Temple's bound with a proved gap for a 10-site piece of the square lattice in the Hubbard model

The sites, with one orbital each, lie on a square grid:

 1   2   3   4   5   6
 7   8           9  10

The 11 nearest-neighbour bonds are 1–2–3–4–5–6, 7–8, 9–10, 1–7, 2–8, 5–9 and 6–10. The Hamiltonian is H = −t Σ hᵢⱼ + U Σ nᵢ↑nᵢ↓, where hᵢⱼ = Σσ (c†ᵢσ cⱼσ + h.c.) hops along a bond. Here t = 1 and U = 1, so energies are in units of t.

With seven electrons and total spin 1/2, this finite lattice model has 13,860 multiplets, with energies E₀ ≤ E₁ ≤ …. We bound E₀ from both sides, using only products of the Hamiltonian with vectors.

Bounds are rounded outwards: lower ones (including Temple's ρ) down, and upper ones (the mean energies) up. Differences and percentages come from the printed numbers.

Temple's inequality says that a state with mean energy m and variance σ² gives E₀ ≥ m − σ²/(ρ − m), provided that m < ρ ≤ E₁. It follows from ⟨(H − E₀)(H − ρ)⟩ ≥ 0. A Ritz value for E₁ is an upper bound, so it can't serve as ρ. But the repulsion is positive, so no level Eⱼ falls as U grows, and at U = 0 all are known. The one-electron levels are ±2.2562, ±2.0896, ±1.1899, ±0.3565 and 0 (twice). Listing their occupations from the lowest up, the free doublets begin:

level | occupations | energy
E₀ | 2221 | −11.4279
E₁–E₂ | 22201, 222001 | −11.0714
E₃ | 2220001 | −10.7149
E₄ | 2212 | −10.5945
E₅–E₈ | 22111, 221101 | −10.2380
E₉–E₁₅ | 22200001, 2211001, 221011, … | −9.8815

The free E₁ gives ρ = −11.072, but at U = 1 the best trial state has m = −10.2982856, which is above it. So start from E₉ ≥ −9.882 and raise U in steps, with the start and the steps planned from the numerical low spectrum up to the final U. Eⱼ ≥ x means that at most j levels lie below x, so finding i of them in a window under x leaves at most j − i below the window, there and at all larger U. Residuals verify each value to 10⁻⁴ (0.2 s in all, without the planning).

U | known | eigenvalues found below that | conclusion
0.25 | E₉ ≥ −9.882 | −9.9345, −9.9345, −9.9797, −9.9797 | E₅ ≥ −9.980
0.5 | E₅ ≥ −9.980 | −9.9842 | E₄ ≥ −9.985
0.6 | E₄ ≥ −9.985 | −10.0190 | E₃ ≥ −10.020
0.95 | E₃ ≥ −10.020 | −10.0680, −10.0680 | E₁ ≥ −10.069

So ρ = −10.069 is valid at U = 1, whereas such a chain from E₄ or E₅ is estimated to end near −10.68 or −10.31. The trial states are Lanczos vectors grown from the free ground doublet, which has Σ⟨nᵢ↑nᵢ↓⟩ = 4×0.0609 + 2×0.1593 + 2×0.2007 + 2×0.1466 = 1.2568, and so m ≈ −11.4279 + 1×1.2568. The tridiagonal matrix begins with −10.17, −4.61, −3.01, −0.27, −0.19 on its diagonal and 0.79, 2.06, 3.09, 4.60 beside it. Lehmann's bound is Temple's for the vector of the same Krylov space that makes it highest. Widths are shares of the 0.127 that m gains in all.

Lanczos steps | m ≥ E₀ | σ² | ρ − m | Temple | width | Lehmann | width
0 | −10.171 | 0.632 | 0.102 | −16.4 | 4905% | −16.4 | 4905%
1 | −10.282 | 0.0817 | 0.213 | −10.67 | 306% | −10.63 | 274%
2 | −10.295 | 0.0180 | 0.226 | −10.375 | 63% | −10.359 | 50%
3 | −10.297 | 0.00518 | 0.228 | −10.320 | 18% | −10.314 | 13%
4 | −10.2979 | 0.00193 | 0.2289 | −10.3064 | 6.7% | −10.3035 | 4.4%
6 | −10.29821 | 0.000407 | 0.22921 | −10.3000 | 1.4% | −10.29914 | 0.73%
8 | −10.298278 | 0.0000534 | 0.229278 | −10.29852 | 0.19% | −10.29842 | 0.11%
10 | −10.2982856 | 0.0000040 | 0.2292856 | −10.298304 | 0.014% | −10.298298 | 0.0098%

Taking E₀ ≈ −10.2982856, after one step the upper bound is off by 0.016 and Temple's by 0.37. The inequality allows the admixed states to sit at ρ, 0.229 above E₀, while their typical excitation energy σ²/(m − E₀) is 0.0817/0.016 ≈ 5.1. The numerical E₁ ≈ −10.021 in place of ρ would narrow Temple's last bracket by a factor of 1.21. Temple's last bound is −10.298304, and Lehmann's best gives −10.298298 ≤ E₀ ≤ −10.2982856. This doublet is nondegenerate, with the next at least 0.2292856 higher.